How much charge puts ClC²²⁺'s 3dδ level at −200/9?

An electron in ℝ³ has H = −½Δ − λ(17/r_A + 6/r_B) in atomic units, with A and B fixed 0.3 apart. 3dδ is the lowest level with axial angular momentum 2. We enclose the coupling λ at which its energy is −200/9.

Bounds are rounded outwards (lower ones down, upper ones up), and the denominator ⟨P·WP⟩ is rounded down. Gaps come from the printed bounds.

Put ξ = (r_A+r_B)/0.3, η = (r_B−r_A)/0.3 and ψ = (x+iy)²e^(−ξ)P(ξ,η), with AB along z. Times 2r_Ar_B, the equation becomes LP = λWP, with W = 6.9ξ + 3.3η ≥ 3.6 and
LP = −(ξ²−1)(P_ξξ − 2P_ξ) − 6ξ(P_ξ − P) − (1−η²)(P_ηη − P) + 6ηP_η.
L is symmetric for the weight [(ξ²−1)(1−η²)]²e^(−2ξ), under which ξ and η are independent, with ⟨ξ⟩ = 77/26, ⟨ξ²⟩ = 257/26, ⟨ξ³⟩ = 1927/52, ⟨ξ⁴⟩ = 2017/13, ⟨η²⟩ = 1/7, ⟨η⁴⟩ = 1/21, ⟨η⁶⟩ = 5/231 and ⟨η⁸⟩ = 5/429.

λ is the lowest eigenvalue of this problem, and Temple's bound needs a floor ρ under the second. The values of 1/λ are the eigenvalues of the attraction relative to −½Δ + 200/9. For one charge Z they are (3/20)Z times 1/3 (once), 1/4, 1/5, …, from hydrogen's levels at m = 2. By Weyl's inequality, the sum's second is at most A's second plus B's first. So 1/λ₂ ≤ (51/20)(1/4) + (9/10)(1/3), and ρ = 16/15 will do. Adding the two top ones already gives λ ≥ 20/23.

L acts as
L(1) = 1 + 6ξ − η²,
L(η) = 7η + 6ξη − η³,
L(η²) = −2 + 15η² + 6ξη² − η⁴,
L(ξ) = −2 − 5ξ + 8ξ² − ξη²,
so P = 32 + ξ + 16η + 5η² has LP = 20 + 187ξ + 112η + 8ξ² + 96ξη + 43η² + 29ξη² − 16η³ − 5η⁴ and WP = 220.8ξ + 105.6η + 6.9ξ² + 113.7ξη + 52.8η² + 34.5ξη² + 16.5η³.
Then ⟨P·LP⟩/⟨P·WP⟩ ≈ 25126.58/27901.59, the mean, is between 0.90054 and 0.90055, so λ ≤ 0.90055. The residual f = LP − 0.9WP is
20 − 11.72ξ + 16.96η + 1.79ξ² − 6.33ξη − 4.52η² − 2.05ξη² − 30.85η³ − 5η⁴.
Averaged over η, f² is about 378.75 − 470.55ξ + 218.58ξ² − 43.006ξ³ + 3.2041ξ⁴, and its exact coefficients give ⟨f²⟩ ≤ 49.3. The variance is at most ⟨f²/W⟩/⟨P·WP⟩, and W ≥ 3.6 puts that under 49.3/(3.6×27901.59) ≤ 0.000491. Temple's bound, mean − variance/(ρ − mean), is λ ≥ 0.90054 − 0.000491/(16/15 − 0.90055) ≥ 0.8975.

Goerisch's device recovers what W ≥ 3.6 wastes: for any polynomial w, ⟨f²/W⟩ ≤ 2⟨fw⟩ − ⟨Ww²⟩ + ⟨(f−Ww)²⟩/3.6. From 13.7 at w = 0, the best w of degrees (0,1) in ξ and η gives 6.55 (λ ≥ 0.89912), (1,2) gives 4.84 (λ ≥ 0.89949), (1,4) gives 3.78 (λ ≥ 0.89972), (2,6) gives 2.45 (λ ≥ 0.90001) and (4,8) gives 2.08 (λ ≥ 0.90009).

At w = 0, dropping any term but the 32 from 32 + ξ + 16η + 5η² leaves [0.791, 0.911] without 16η, [0.887, 0.901] without 5η² and [0.8960, 0.9008] without ξ.

Lehmann's method maximizes Temple's bound over all P of given degrees in ξ and η, still with ρ = 16/15. The small w has the same degrees as P, and the large w, which the gap refers to, one more in ξ and two more in η. Each row raises whichever degree turns out to help more.
degrees | λ ≥ (small w) | λ ≥ (large w) | λ ≤ | gap/λ | time
(0,0) | 0.790 | 0.883 | 0.912 | 3.2% | 2 ms
(0,1) | 0.8873 | 0.8974 | 0.9013 | 0.43% | 3 ms
(0,2) | 0.8966 | 0.8993 | 0.9007 | 0.16% | 4 ms
(1,2) | 0.89958 | 0.90011 | 0.90037 | 0.029% | 10 ms
(2,2) | 0.89991 | 0.90022 | 0.90036 | 0.016% | 20 ms
(2,3) | 0.900250 | 0.900302 | 0.900339 | 0.0041% | 40 ms
(3,3) | 0.9003099 | 0.9003264 | 0.9003365 | 0.0011% | 70 ms
(4,3) | 0.9003230 | 0.9003320 | 0.9003361 | 0.00046% | 0.1 s
(4,4) | 0.9003311 | 0.9003336 | 0.9003360 | 0.00027% | 0.2 s

By scaling, charges 17 and 6 at the distance 0.3λ have the energy (−200/9)/λ². By the virial theorem, distance times energy falls as they part, so ClC²²⁺ at 0.3 has 3dδ below (−200/9)/0.900336 ≤ −24.68.